Onsager's bound for 80 ions in a round harmonic trap

80 classical point ions move in three dimensions: 40 of kind A (charge q = 2, stiffness s = 1) and 40 of kind B (charge q = 1, stiffness s = 6). A pair at distance r has the energy qq′/r, and the trap gives each particle qsρ²/2, where ρ is its distance from the centre. A charge 10 of the same sign is fixed at the centre. Enclose the lowest energy E₀.

Bounds are rounded outwards (lower ones down, upper ones up). Percentage gaps come from the printed bounds.

Onsager's idea is to smear each charge over a ball of radius a. By Newton's theorem that can only lower the repulsions, and it adds the self-energy 3q²/(5a). The result is a charged fluid, whose energy is convex in its density, so it can't lie below the fluid's equilibrium.

The fluid. A layer that encloses the charge y balances at ρ³ = y/s, and adds (3/2)(sy²)^(1/3) per unit charge, whose integral is 0.9(sy⁵)^(1/3). Stiffer kinds lie inside, with empty gaps between them.
kind | y | ρ | energy
B | 10 to 50 | 1.186 to 2.027 | 1033.886
A | 50 to 130 | 3.684 to 5.066 | 2391.745
The total is 3425.631.

Smearing also raises a particle's trap energy by (3/10)qsa². The two costs are least at a³ = q/s, when the ball has the fluid's density, and then total 0.9q²/a. The table uses the unrounded a.
kind | a | cost each | cost in all
A | 1.2599 | 2.85732 | 114.293
B | 0.5503 | 1.63541 | 65.416
Subtracting 179.709 gives E₀ ≥ 3245.92.

The best of 200 numerical descents gives 3245.92 ≤ E₀ ≤ 3253.45. Its particles lie at these ρ:
kind | fluid | crystal | 2a | median distance to the nearest particle of any kind
A | 3.68–5.07 | 40 at 4.36–4.37 | 2.52 | 2.44
B | 1.19–2.03 | 40 at 1.64 | 1.10 | 0.92

Overlapping balls account for 1.5% of the gap (uncertified, from unrounded values): 42 AA pairs within 2.52, the closest at 2.40 (under 0.1%) and 114 BB pairs within 1.10, the closest at 0.90 (1.5%). The rest is the smeared crystal's energy above the fluid's. Relative to the correlation energy, 172.2, by which the crystal undercuts the 3425.631 of the fluid, the gap is 4.4%. Other shapes, each at its best size, do no better:
smearing | lower bound | gap
hollow spheres | 3236.9 | 9.6%
Gaussian clouds | 3239.8 | 7.9%
balls of one radius, 0.855 | 3215.1 | 22%

By the virial theorem the trap holds a third of E₀, so in any ground state its energy is between 1081.97 and 1084.49.